Solvable potentials from below for a well between two plateaus

(a) A particle on the line has H = −d²/dx² + V with V = 36 tanh⁴x − 2 tanh²x + (1/2) tanh x (ħ²/2m = 1). E₀ < E₁ < … are its levels. Bound the first levels from below, each by its own solvable potential, and enclose the spacing E₁ − E₀.
(b) As in (a), with V = 60 tanh⁴x − 2 tanh²x + (1/2) tanh x.

Bounds are rounded outwards (lower ones down, upper ones up). Percentages and bounds on E₁ − E₀ come from the rounded numbers as printed.

(a) Put t = tanh x ∈ (−1, 1), so that t′ = 1 − t² and V = 36t⁴ − 2t² + t/2, which tends to 67/2 on the left and 69/2 on the right.

By the min–max principle, V ≥ V₀ + C everywhere puts each level at least C above the matching level of V₀. The best V₀ can differ for each n.

Level n = 0. The Rosen–Morse potential V₀ = 35t²/4 + 5t/8 has levels eₙ = 35/4 − (5/2 − n)² − (25/256)/(5/2 − n)² while 5/2 − n > √5/4, and a continuum from 65/8. Since
  V − V₀ + 9/10 = 36t⁴ − 43t²/4 − t/8 + 9/10 = 36(t² − 3/20)² + (1/20)(t − 5/4)² + 19/1600 ≥ 0
min–max gives E₀ ≥ 159/64 − 9/10 = 507/320.

Level n = 1. The Rosen–Morse potential V₀ = 208t²/9 + 26t/45 has levels eₙ = 208/9 − (13/3 − n)² − (169/2025)/(13/3 − n)² while 13/3 − n > √65/15, and a continuum from 338/15. Since
  V − V₀ + 133/30 = 36t⁴ − 226t²/9 − 7t/90 + 133/30 = 36(t² − 7/20)² + (4/45)(t − 7/16)² + 91/14400 ≥ 0
min–max gives E₁ ≥ 269831/22500 − 133/30 = 170081/22500.

Level n = 2. The Rosen–Morse potential V₀ = 30t² + t/2 has levels eₙ = 30 − (5 − n)² − (1/16)/(5 − n)² while 5 − n > 1/2, and a continuum from 59/2. Since
  V − V₀ + 64/9 = 36t⁴ − 32t² + 64/9 = 36(t² − 4/9)² ≥ 0
min–max gives E₂ ≥ 3023/144 − 64/9 = 1999/144.

Upper bounds. The eigenvalues of H on any two-dimensional subspace, its Ritz values, lie above E₀ and E₁ in turn. Take φ = (sech x)^(7/2) and the orthogonal χ = tφ. Matrix elements are taken as (g, Hh) = ∫(g′h′ + Vgh). Averaging over the normalized φ², (n + 7)⟨tⁿ⁺¹⟩ = n⟨tⁿ⁻¹⟩, so ⟨t⟩ = 0, ⟨t²⟩ = 1/8, ⟨t³⟩ = 0, ⟨t⁴⟩ = 3/80, ⟨t⁵⟩ = 0 and ⟨t⁶⟩ = 1/64. Then
  (φ, Hφ) = ⟨36t⁴ + 41t²/4 + t/2⟩ = 27/20 + 41/32 = 421/160
  (φ, Hχ) = ⟨36t⁵ + 55t³/4 + t²/2 − 7t/2⟩ = 1/16
  (χ, Hχ) = ⟨36t⁶ + 73t⁴/4 + t³/2 − 9t² + 1⟩ = 9/16 + 219/320 − 9/8 + 1 = 359/320
  ‖χ‖² = ⟨t²⟩ = 1/8
The Ritz values solve (E − 421/160)(E − 359/40) = 1/32, so E₀ ≤ 1857/320 − √((203/64)² + 1/32) < 2.7 and E₁ ≤ 1857/320 + √((203/64)² + 1/32) < 9.0.

So 1.5 ≤ E₀ ≤ 2.7 and 7.5 ≤ E₁ ≤ 9.0, which gives 4.8 ≤ E₁ − E₀ ≤ 7.5. Numerically (not certified) the levels are 2.58, 8.89 and 15.99, so the lower bounds 1.5, 7.5 and 13.8 miss by 17%, 22% and 35% of the first spacing.

(b) Put t = tanh x ∈ (−1, 1), so that t′ = 1 − t² and V = 60t⁴ − 2t² + t/2, which tends to 115/2 on the left and 117/2 on the right.

Level n = 0. The Rosen–Morse potential V₀ = 12t² + 3t/4 has levels eₙ = 12 − (3 − n)² − (9/64)/(3 − n)² while 3 − n > √6/4, and a continuum from 45/4. Since
  V − V₀ + 1 = 60t⁴ − 14t² − t/4 + 1 = 60(t² − 1/8)² + (t − 1/8)² + 3/64 ≥ 0
min–max gives E₀ ≥ 191/64 − 1 = 127/64.

Level n = 1. The Rosen–Morse potential V₀ = 30t² + t/2 has levels eₙ = 30 − (5 − n)² − (1/16)/(5 − n)² while 5 − n > 1/2, and a continuum from 59/2. Since
  V − V₀ + 64/15 = 60t⁴ − 32t² + 64/15 = 60(t² − 4/15)² ≥ 0
min–max gives E₁ ≥ 3583/256 − 64/15 = 37361/3840.

Level n = 2. The Rosen–Morse potential V₀ = 42t² has levels eₙ = 42 − (6 − n)² while 6 − n > 0, and a continuum from 42. Since
  V − V₀ + 17/2 = 60t⁴ − 44t² + t/2 + 17/2 = 60(t² − 3/8)² + (t + 1/4)² ≥ 0
min–max gives E₂ ≥ 26 − 17/2 = 35/2.

Upper bounds. Take φ = (sech x)^(9/2) and the orthogonal χ = tφ. Averaging over the normalized φ², (n + 9)⟨tⁿ⁺¹⟩ = n⟨tⁿ⁻¹⟩, so ⟨t⟩ = 0, ⟨t²⟩ = 1/10, ⟨t³⟩ = 0, ⟨t⁴⟩ = 1/40, ⟨t⁵⟩ = 0 and ⟨t⁶⟩ = 1/112. Then
  (φ, Hφ) = ⟨60t⁴ + 73t²/4 + t/2⟩ = 3/2 + 73/40 = 133/40
  (φ, Hχ) = ⟨60t⁵ + 91t³/4 + t²/2 − 9t/2⟩ = 1/20
  (χ, Hχ) = ⟨60t⁶ + 113t⁴/4 + t³/2 − 11t² + 1⟩ = 15/28 + 113/160 − 11/10 + 1 = 1279/1120
  ‖χ‖² = ⟨t²⟩ = 1/10
The Ritz values solve (E − 133/40)(E − 1279/112) = 1/40, so E₀ ≤ 8257/1120 − √((4533/1120)² + 1/40) < 3.4 and E₁ ≤ 8257/1120 + √((4533/1120)² + 1/40) < 11.5.

So 1.9 ≤ E₀ ≤ 3.4 and 9.7 ≤ E₁ ≤ 11.5, which gives 6.3 ≤ E₁ − E₀ ≤ 9.6. Numerically (not certified) the levels are 3.27, 11.31 and 20.71, so the lower bounds 1.9, 9.7 and 17.5 miss by 17%, 20% and 40% of the first spacing.